Delsarte–Yudin bounds for 47 particles on a circle with the double-Gaussian potential exp(−2.5r²) − 0.5 exp(−7.5r²)

N = 47 classical particles lie on the unit circle in ℝ², and r is the chord between two. The energy E sums exp(−2.5r²) − 0.5 exp(−7.5r²) over all 1081 pairs, and E₀ is its minimum. Particles may coincide.

Bounds are rounded outwards (lower ones down, upper ones up). Gaps and the slack on the trial come from the printed bounds, and shares of the slack are rounded so that they add up.

Write exp(−2.5r²) − 0.5 exp(−7.5r²) as f(t), with t = x·y = 1 − r²/2. For a pair at the angle θ put P_k(t) = cos kθ. By the addition theorem, each structure factor S_k = 1 + (2/47) Σ_pairs P_k(t) is a sum of squares. For h = Σ c_k P_k,
E = 1104.5 c₀ − 23.5 h(1) + Σ_pairs (f − h) + 23.5 Σ_(k≥1) c_k S_k,
so E₀ ≥ 1104.5 c₀ − 23.5 h(1) if h ≤ f and c₁, c₂, … ≥ 0. Numerically f = 0.132 + 0.228 P₁ + 0.145 P₂ + 0.0630 P₃ + 0.00882 P₄ − 0.0151 P₅ − 0.0199 P₆ − 0.0163 P₇ + … The negative P₅ term rules out h = f.

Linear programs find h, and interval arithmetic proves h ≤ f. The dual optimum (uncertified) gives a particle w partners at each contact point t, and its first negative S_k shows the least degree worth trying next.
degree | t (w) with w ≥ 0.01 | f(t) | lower bound | next S_k ≤ −0.002 (k ≤ 47) | seconds
1 | −0.022 (46) | 0.006 | 6 | S₂ = −45 | 0.07
2 | −1 (15.5), 0.478 (30.5) | 5×10⁻⁵, 0.073 | 52.4 | S₃ = −45 | 0.04
3 | −0.734 (22.2), 0.567 (19.5), 1 (4.2) | 0.0002, 0.114, 0.5 | 102.21 | S₄ = −31 | 0.05
4 | −1 (7.5), −0.534 (15.4), 0.468 (16), 1 (7.2) | 5×10⁻⁵, 0.0005, 0.07, 0.5 | 110.499 | S₇ = −6.1 | 0.05
7 | −0.99 (8), −0.514 (15.1), 0.478 (15.9), 1 (7.1) | 5×10⁻⁵, 0.001, 0.073, 0.5 | 110.562 | S₈ = −4.8 | 0.05
9 | −1 (7.8), −0.5 (15.7), 0.5 (15.7), 1 (6.8) | 5×10⁻⁵, 0.001, 0.082, 0.5 | 110.622 | – | 0.07

The best of 300 descents puts the particles on 6 sites, to within r = 0.02: 5 sites holding 8 and 1 site holding 7. Pairs of sites lie at t = −1 (×1), −0.999 (×2), −0.521 (×3), −0.490 (×2), −0.458 (×1), 0.490 (×4), 0.521 (×2). Its S_k start 0.0054, 0.0091, 0.020, 0.056, 0.26, 47, 0.12. Its verified energy gives 110.622 ≤ E₀ ≤ 110.750. Random positions average 142.25, so the correlation energy (the amount that the upper bound saves) is 31.50. Relative to the correlation energy, the gap is 333% at degree 1, 185% at 2, 27% at 3, 0.80% at 4, 0.60% at 7 and 0.41% at 9.

A short certificate is exactly
h = 0.110789 + 0.19194 P₁ + 0.12346 P₂ + 0.0558 P₃ + 0.01428 P₄ + 0.0018 P₇ + 0.00149 P₈ + 0.00044 P₉,
with h ≤ f proved on 22 subintervals. It has h(1) = 0.499999 against f(1) = 0.5, so E₀ ≥ 110.616. Its slack on the trial is 0.134. From unrounded values, the S_k supply 76.2% of that, including S₁ (18.4%), S₂ (20.0%), S₃ (19.7%), S₄ (14.1%) and S₇ (3.8%). The table shares out the rest, assigning the trial's pairs to the nearest local minimum of f − h.
t | P₁, P₂, P₃, P₄, P₇, P₈, P₉ | f | h | pairs | share of slack
−0.999 | −0.999, 0.996, −0.991, 0.984, −0.951, 0.937, −0.92 | 0.000046 | 0.000039 | 184 | 0.9%
−0.472 | −0.472, −0.554, 0.995, −0.385, −0.295, −0.703, 0.959 | 0.000636 | 0.000628 | 368 | 2.6%
0.5 | 0.5, −0.5, −1, −0.5, 0.5, −0.5, −1 | 0.081808 | 0.081804 | 368 | 20.2%
1 | 1, 1, 1, 1, 1, 1, 1 | 0.500000 | 0.499999 | 161 | 0.1%

The same h gives E₀ ≥ 0.0553945N² − 0.2499995N for every N.
N | lower | trial's sites × occupancy | upper
45 | 100.923 | 3×8 + 3×7 | 101.156
46 | 105.714 | 4×8 + 2×7 | 105.919
47 | 110.616 | 5×8 + 1×7 | 110.750
48 | 115.628 | 1×9 + 4×8 + 1×7 | 115.945
49 | 120.752 | 1×9 + 5×8 | 120.895

Must particles come close? If all pairs have r ≥ r₀, h ≤ f is only needed there, and degree 47 gives E ≥ 110.786 for r₀ = 0.02. That exceeds the upper bound, so every ground state has a pair with r < 0.02.